Three strictly correlated electrons in a dot of 14 squares

In the continuous plane, the density ρ is constant on unit squares, listed with their lowest corners: A (5,0) 0.1, B (1,1) 0.1, C (2,1) 0.2, D (3,1) 0.2, E (4,1) 0.2, F (5,1) 0.1, G (0,2) 0.1, H (1,2) 0.2, J (2,2) 0.3, K (3,2) 0.3, L (4,2) 0.2, M (5,2) 0.2, P (2,3) 0.3, Q (3,3) 0.5. Pairs at distance d repel with w = 1/d. V is the least mean repulsion of any plan, a joint distribution of the 3 positions with density ρ.

Bounds on V are rounded outwards (lower ones down, upper ones up). Gaps come from the printed numbers.

With ∫rρ = (10, 7.3) and ∫r²ρ = 58.40, the mean d² of a pair is at most (58.40 − 153.29/3) ≈ 7.30, which would need a fixed centre of mass. As w is falling and convex in d², V ≥ 1.110.

A plan on cell centres becomes a continuous one, with the same distances, when all particles slide together across their cells. This one gives V ≤ 1.364:
probability | cells | d² | repulsion, rounded
0.1 | AKP | 8, 18, 2 | 0.3536 + 0.2357 + 0.7071 = 1.2964
0.1 | BKM | 5, 17, 4 | 0.4472 + 0.2425 + 0.5000 = 1.1897
0.2 | CLP | 5, 4, 5 | 0.4472 + 0.5000 + 0.4472 = 1.3944
0.1 | DGQ | 10, 4, 10 | 0.3162 + 0.5000 + 0.3162 = 1.1324
0.1 | DHQ | 5, 4, 5 | 0.4472 + 0.5000 + 0.4472 = 1.3944
0.2 | EJQ | 5, 5, 2 | 0.4472 + 0.4472 + 0.7071 = 1.6015
0.1 | FJQ | 10, 8, 2 | 0.3162 + 0.3536 + 0.7071 = 1.3769
0.1 | HKM | 4, 16, 4 | 0.5000 + 0.2500 + 0.5000 = 1.2500

For a lower bound, take any plan and round each coordinate up or down at random, independently and without bias, to a mesh of spacing h. That adds a variance of h²/6 on average, so if w″ ≤ κ the repulsion rises by at most κh²/6 for each pair and axis, or κh² in all. Lowering 1/d to (3c² − d²)/(2c³) for d < c makes κ = 2/c³. Whatever the plan, each cell's weight goes equally to its corners, giving node occupations m. So for any potential u on the nodes, the rounded plan costs at least the mesh bound, Σmu + min(repulsion − Σu), minimized over all their configurations. For h = 1 and c = 2.4, with an optimal u rounded:
y = 0, x = 5, 6: m = 0.025, 0.025; u = 0.083, 0
y = 1, x = 1, 2, 3, 4, 5, 6: m = 0.025, 0.075, 0.1, 0.1, 0.1, 0.05; u = 0.176, 0.342, 0.407, 0.381, 0.236, 0.081
y = 2, x = 0, 1, 2, 3, 4, 5, 6: m = 0.025, 0.1, 0.2, 0.25, 0.225, 0.175, 0.075; u = 0.08, 0.252, 0.487, 0.606, 0.544, 0.329, 0.137
y = 3, x = 0, 1, 2, 3, 4, 5, 6: m = 0.025, 0.075, 0.2, 0.35, 0.25, 0.1, 0.05; u = 0.07, 0.252, 0.487, 0.601, 0.548, 0.342, 0.131
y = 4, x = 2, 3, 4: m = 0.075, 0.2, 0.125; u = 0.342, 0.421, 0.369
Rounded down, Σmu is 1.2670 and the minimum is −0.1063, with particles at (5, 1), (2, 2) and (3, 4).

Finer meshes, with upper bounds from sliding plans across cells of side h (the best of which stands for V in gap/V), give
h | nodes | c | mesh bound | κh², rounded up | V ≥ | V ≤ | gap/V | time
1 | 25 | 2.4 | 1.160 | 0.145 | 1.015 | 1.364 | 27% | 0.04 s
1/2 | 77 | 2.1 | 1.230 | 0.054 | 1.176 | 1.307 | 10% | 0.08 s
1/3 | 157 | 1.9 | 1.259 | 0.033 | 1.226 | 1.295 | 5.3% | 0.5 s
1/4 | 265 | 1.9 | 1.261 | 0.019 | 1.242 | 1.291 | 3.8% | 2 s

Averages over the finest plan (uncertified):
one electron in | the others' centre | nearest neighbour
A, around (5.5, 0.5) | (3.0, 2.8) | 2.9
B, around (1.5, 1.5) | (3.6, 2.8) | 2.4
C, around (2.5, 1.5) | (3.9, 2.9) | 2.0
D, around (3.5, 1.5) | (3.0, 3.0) | 1.9
E, around (4.5, 1.5) | (2.7, 2.9) | 2.1
F, around (5.5, 1.5) | (2.8, 2.7) | 2.6
G, around (0.5, 2.5) | (3.8, 2.5) | 2.6
H, around (1.5, 2.5) | (4.0, 2.4) | 2.2
J, around (2.5, 2.5) | (3.9, 2.3) | 1.8
K, around (3.5, 2.5) | (3.3, 2.4) | 1.8
L, around (4.5, 2.5) | (2.3, 2.4) | 2.0
M, around (5.5, 2.5) | (2.7, 2.7) | 2.4
P, around (2.5, 3.5) | (3.8, 2.0) | 1.9
Q, around (3.5, 3.5) | (3.3, 1.9) | 1.8